Building the Kantorovich potential of four electrons on 9 sites of a kagome lattice

A finite lattice model has four electrons, at most one per site. Along two unit vectors at 60°, the sites are A (2,0), B (3,0), C (2,1), D (4,1), E (0,2), F (1,2), G (2,2), H (3,2), J (0,3):

    A B
     C   D
  E F G H
   J

The Coulomb pair energy 60/r is rounded to w = 60, 35, 30, 23, 20, 17, 17 at squared distances r² = 1, 3, 4, 7, 9, 12, 13. The mean occupations are ρ = A 0.2, B 0.4, C 0.8, D 0.8, E 0.4, F 0.4, G 0.4, H 0.4, J 0.2. A plan is a mixture of configurations (lists of occupied sites) with these means, and V is the least mean repulsion of any plan. No quantum state with these occupations has less.

The pair energies are
   B  C  D  E  F  G  H  J
A 60 60 23 30 35 30 23 23
B    60 35 23 30 35 30 20
C       30 35 60 60 35 30
D          17 23 35 60 17
E             60 30 20 60
F                60 30 60
G                   60 35
H                      23

Given any potential u on the sites, call a configuration's repulsion minus its sum of u its net energy. If c is the lowest of the 126 net energies, averaging gives V ≥ c + Σ u_i ρ_i. Start from the Fermi–Amaldi potential, 3/4 of Σ_{j≠i} w_ij ρ_j, rounded: u = A 107, B 104, C 107, D 75, E 85, F 118, G 122, H 106, J 91. The lowest are ADGJ, AGHJ, with c = 163 − 107 − 75 − 122 − 91 = −232, so V ≥ −232 + 399.2 = 167.2.

If every lowest configuration has at most k electrons in a set S, but ρ(S) > k, raising u on S by δ gains δ(ρ(S) − k), until a fuller configuration ties. Each step scans many sets for an S with a large gain. It lists the configurations that are lowest, then one that ties with them soonest and its present net energy.
1. S = CD has ρ = 1.6 but gets at most 1 from ADGJ, AGHJ. ACDJ has 2 there, at 183 − 107 − 107 − 75 − 91 = −197, so δ = 35. Now u = (107, 104, 142, 110, 85, 118, 122, 106, 91), c = −267, V ≥ 188.2.
2. S = BEFH has ρ = 1.6 but gets none from ACDJ, ADGJ. ADEG has 1 there, at 165 − 107 − 110 − 85 − 122 = −259, so δ = 8. Now u = (107, 112, 142, 110, 93, 126, 122, 114, 91), c = −267, V ≥ 201.
3. S = BCDFGH has ρ = 3.2 but gets 2 from ACDJ, ADEG, ADGJ. ADFH has 3 there, at 194 − 107 − 110 − 126 − 114 = −263, so δ = 4. Now u = (107, 116, 146, 114, 93, 130, 126, 118, 91), c = −275, V ≥ 205.8.
4. S = CFG has ρ = 1.6 but gets 1 from ACDJ, ADEG, ADFH, ADGJ, BCDJ. CDEG has 2 there, at 207 − 146 − 114 − 93 − 126 = −272, so δ = 3. Now u = (107, 116, 149, 114, 93, 133, 129, 118, 91), c = −278, V ≥ 207.6.
5. S = BCFGH has ρ = 2.4 but gets at most 2 from ACDJ, ADEG, ADFH, ADGJ, BCDJ, CDEG. BCHJ has 3 there, at 198 − 116 − 149 − 118 − 91 = −276, so δ = 2. Now u = (107, 118, 151, 114, 93, 135, 131, 120, 91), c = −282, V ≥ 208.4.
6. S = ABCEF has ρ = 2.2 but gets 2 from ADFH, BCDJ, BCHJ, CDEG, CDFH. BCDF has 3 there, at 238 − 118 − 151 − 114 − 135 = −280, so δ = 2. Now u = (109, 120, 153, 114, 95, 137, 131, 120, 91), c = −286, V ≥ 208.8.

The lowest configurations can now be mixed into ρ, and such a plan attains the bound:
probability | configuration | repulsion | sum of u
0.4 | CDEG | 30 + 35 + 60 + 17 + 35 + 30 = 207 | 493
0.2 | ADFH | 23 + 35 + 23 + 23 + 60 + 30 = 194 | 480
0.2 | BCDF | 60 + 35 + 30 + 30 + 60 + 23 = 238 | 524
0.2 | BCHJ | 60 + 30 + 20 + 35 + 30 + 23 = 198 | 484
Hence V = 0.4·207 + 0.2·194 + 0.2·238 + 0.2·198 = 208.8, which is 57.08 below the mean field, Σ_{i<j} w_ij ρ_i ρ_j = 265.88. Relative to that 57.08, the gap was 73% initially, 36% after step 1, 5.3% after step 3 and 0.70% after step 5.

A state with this density exceeds V by its mean net energy above c. The next configurations are ADFG (1 above), BCEH (1 above), BCFH (1 above), BDEG (1 above), CDEH (1 above) and ACDJ (2 above), which ties with two others. So any state with this density, quantum or classical, whose repulsion is at most 208.9 has at least 90% of its probability on the six lowest ones.